The ground-state spin of Cr₈V₄ as a cubane inside an eight-membered ring

Sites 1, 2, 3, 4, 6, 8, 10, 12 are Cr³⁺ (s = 3/2); sites 5, 7, 9, 11 are V⁴⁺ (s = 1/2). H = Σ J Sᵢ·Sⱼ over 26 bonds (model values, cm⁻¹):
J = 20 on 1–5, 2–7, 3–9, 4–11, 5–6, 5–12, 6–7, 7–8, 8–9, 9–10, 10–11, 11–12
J = 6 on 1–2, 1–3, 1–4, 1–6, 1–12, 2–3, 2–4, 2–6, 2–8, 3–4, 3–8, 3–10, 4–10, 4–12
Without diagonalizing, which total spin from 0 to 14 has the least energy E(S)? M is the total Sᶻ.

Bounds are rounded outwards (lower ones down, upper ones up). Differences and the percentage come from the printed bounds.

Lieb–Mattis fails on the loop 1–2–3–1, with its 3 antiferromagnetic bonds. A best collinear state turns 2, 3, 5, 7, 9, 11 down and frustrates 1–4, 1–6, 1–12, 2–3, 2–7, 3–9, 4–10, 4–12, for an energy −369 + 2×111 = −147 and |M| = 4. A matrix-product state certifies E(2) ≤ −233.69. Any sector with a lower bound above that is out.

Split H − 48M into solvable pieces and their symmetry images, whose minima add up to a lower bound. S(A) sums the spins on the sites A, and a ⊗ b → c gives the sizes of two spins and of their sum. M′ is a piece's own M:
  2 S₅·S(6,12) − 6M′ is least at 1/2 ⊗ 3 → 5/2: 2×(−2) − 6×(5/2) = −19; likewise S₇·S(6,8), S₉·S(8,10) and S₁₁·S(10,12)
  8 S₅·S(1,6,12) is least at 1/2 ⊗ 9/2 → 4: 8×(−2.75) = −22; likewise S₇·S(2,6,8), S₉·S(3,8,10) and S₁₁·S(4,10,12)
  4 S₆·S(5,7) − 6M′ is least at 3/2 ⊗ 1 → 1/2: 4×(−2.5) − 6×(1/2) = −13; likewise S₈·S(7,9), S₁₀·S(9,11) and S₁₂·S(5,11)
  3 S(1,5,6)² − 15M′ is least at spin 3/2: 3×3.75 − 15×(3/2) = −11.25 [8 images]
  3 S(1,2,3,4)² − 18M′ is least at spin 2: 3×6 − 18×2 = −18
Bonds in several pieces get their full J: 8 + 2×6 = 20 on 1–5; 8 + 6 + 4 + 2 = 20 on 5–6 (and bonds equivalent by symmetry). The pieces' fields total 18 + 2×15 = 48 on 1, 2, 3, 4; 2×15 + 3×6 = 48 on 5…12. Subtract the squares' s(s+1) terms, 243. The sum is −4×19 − 4×22 − 4×13 − 8×11.25 − 18 − 243 = −567, so at M = S, E(S) ≥ −567 + 48S. That reaches −233.69 at S ≈ 6.94, and excludes S ≥ 7.

A moment bound minimizes ⟨H⟩ requiring only ⟨O†O⟩ ≥ 0 for spin polynomials O of a given degree (at degree 3, scalars and vectors on connected sites), and that S² acts as S(S+1) in the moments used. Optimality adds two facts about a sector's lowest state: ⟨[H, Sᵢ·Sⱼ×Sₖ]⟩ = 0, and ⟨[O, [H, O]]⟩ ≥ 0 for O = Σ c Sᵢ·Sⱼ. Certified bounds on E(S) (costs are for S = 2), with a dash where one wasn't run:
S | multiplets | degree 1 (13 moments, <0.1 s) ≥ | degree 2 (292, 0.2 s) ≥ | + optimality (292, 0.4 s) ≥ | + degree 3 (2225, 7 s) ≥ | trial ≤
0 | 5128 | −314.31 | −229.55 | – | – | –
1 | 14,197 | −339.70 | −238.11 | −236.28 | −231.55 | −228.06
2 | 20,135 | −350.15 | −242.27 | −240.83 | −236.21 | −233.69
3 | 22,078 | −353.41 | −241.15 | −239.88 | −235.01 | −232.39
4 | 20,402 | −349.67 | −233.70 | −232.40 | – | –
5 | 16,379 | −338.92 | −218.51 | – | – | –
6 | 11,553 | −321.12 | −196.35 | – | – | –
The spins not listed are already excluded.

Degree 1 removes none; degree 2 removes S = 0, 5 and 6; optimality removes S = 4; degree 3 removes S = 1. E(2) is enclosed to 2.52 cm⁻¹ (1.1% of 233.69). The bounds don't decide between S = 2 and 3. The trial energy for S = 3 is 1.3 cm⁻¹ above that for 2, and E(3) is enclosed to 2.62. The collinear 4 is ruled out.

Uncertified mean ⟨Sᶻᵢ⟩ at M = S = 2 in the last relaxation (trial state in brackets): −0.22 (−0.22) on {1,2,3,4}, −0.28 (−0.28) on {5,7,9,11}, 1.00 (1.01) on {6,8,10,12}. Over all sites they add up to M, apart from rounding.